Diffusion coefficient of an exclusion process with neighbour-dependent hopping

Each site of an infinite chain is empty (0) or holds a particle (1). Strings of adjacent sites change at these rates:
0100 ⇌ 0010: 10 both ways
0101 ⇌ 0011: 1 both ways
1100 ⇌ 1010: 1 both ways
1101 ⇌ 1011: 10 both ways
In equilibrium the sites are independent, and 0, 1 have probabilities 3/4, 1/4. Particles are conserved, so there is no gap: if nothing else is conserved, hydrodynamics predicts that a wave of small wave number k relaxes at the rate Dk². Bound the Green–Kubo coefficient D.

Bounds are rounded outwards (lower ones down, upper ones up). Percentages come from the printed bounds, and the one after “at least” is rounded down.

The density is 1/4, and the particle number's variance per site is χ = 3/16. By the Varadhan–Spohn formula, Dχ is the infimum of ΣPc(d + δG)². The sum is over the forward moves, of probability P, rate c and particle displacement d, and δG is the change in any weighted count G of local patterns. G = 0 gives Dχ ≤ (27/256)(10) + (9/256) + (9/256) + (3/256)(10) = 159/128, so D ≤ 53/8.

Upper bounds. Let N count a pattern, with * for any site. Scaling one count optimally removes b²/A, where b = ΣPc·d·δG and A = ΣPc·δG². For G = N(1*11) − N(11*1), the flux Pc, in units of 1/32768, splits by (d, δG) as (1, −1): 945, (1, 0): 32388, (1, 1): 6021, (1, 2): 1350. The distinct gains from a pattern of up to 4 sites that contains no 0, alone or less its mirror image:
G | b | A | D ≤
N(1*11) | 243/2048 | 1305/8192 | 6.154
N(1*11) − N(11*1) | 243/1024 | 0.3774 | 5.830

Lower bounds. Take other reversible rates a, of either sign, on the same moves, such that forward minus backward rates in a window equal h(window less its last site) − h(window less its first). Then ΣPa·δG = 0 for every G, and Cauchy–Schwarz gives Dχ ≥ (ΣPad)²/Σ(Pa²/c).
With each rule padded to 4 sites, take a = 6 for 0100→0010, 1 for 0101→0011, 1 for 1100→1010, −4 for 1101→1011. Then h = 6[*1*] − 5[*11] + 5[1*1] − 5[11*], where brackets test a pattern. So Dχ ≥ (21/32)²/(15/32), and D ≥ 49/10.
With each rule padded to 6 sites, take a = 18 for 001000→000100, 16 for 001001→000101, 16 for 101000→100100, 14 for 101001→100101, 3 for 001010→000110, 5 for 001011→000111, 1 for 101010→100110, 3 for 101011→100111, 3 for 011000→010100, 1 for 011001→010101, 5 for 111000→110100, 3 for 111001→110101, −8 for 011010→010110, −6 for 011011→010111, −6 for 111010→110110, −4 for 111011→110111. Then h = 18[**1**] − 2[**1*1] − 15[**11*] + 4[**111] + 2[*1**1] + 13[*1*1*] − 4[*1*11] − 15[*11**] + 4[*111*] + 2[1**1*] − 2[1*1**] − 4[11*1*] + 4[111**]. So Dχ ≥ (123/64)²/(1977/512), and D ≥ 5.101.

Optimizing over all patterns, or all such rates, within a window:
sites | independent choices of a | D ≥ | D ≤ | seconds
2 | – | – | 6.625 | <0.01
3 | – | – | 6.625 | <0.01
4 | 2 | 4.905 | 5.830 | <0.01
5 | – | – | 5.679 | 0.09
6 | 4 | 5.104 | 5.578 | 0.04
7 | – | – | 5.533 | 0.2
8 | 10 | 5.272 | 5.508 | 0.8
10 | 32 | 5.354 | – | 1

So 5.354 ≤ D ≤ 5.508, a width of 2.8% of the upper bound. The uncorrelated estimate G = 0 is too high by at least 20%. With the same rates at other densities (a on 8 sites, G on 7):
density | bound from G = 0 | D ≥ | D ≤
1/28 | 9.381 | 9.345 | 9.350
1/10 | 8.380 | 8.119 | 8.156
1/2 | 5.500 | 2.741 | 3.401
3/4 | 6.625 | 5.272 | 5.533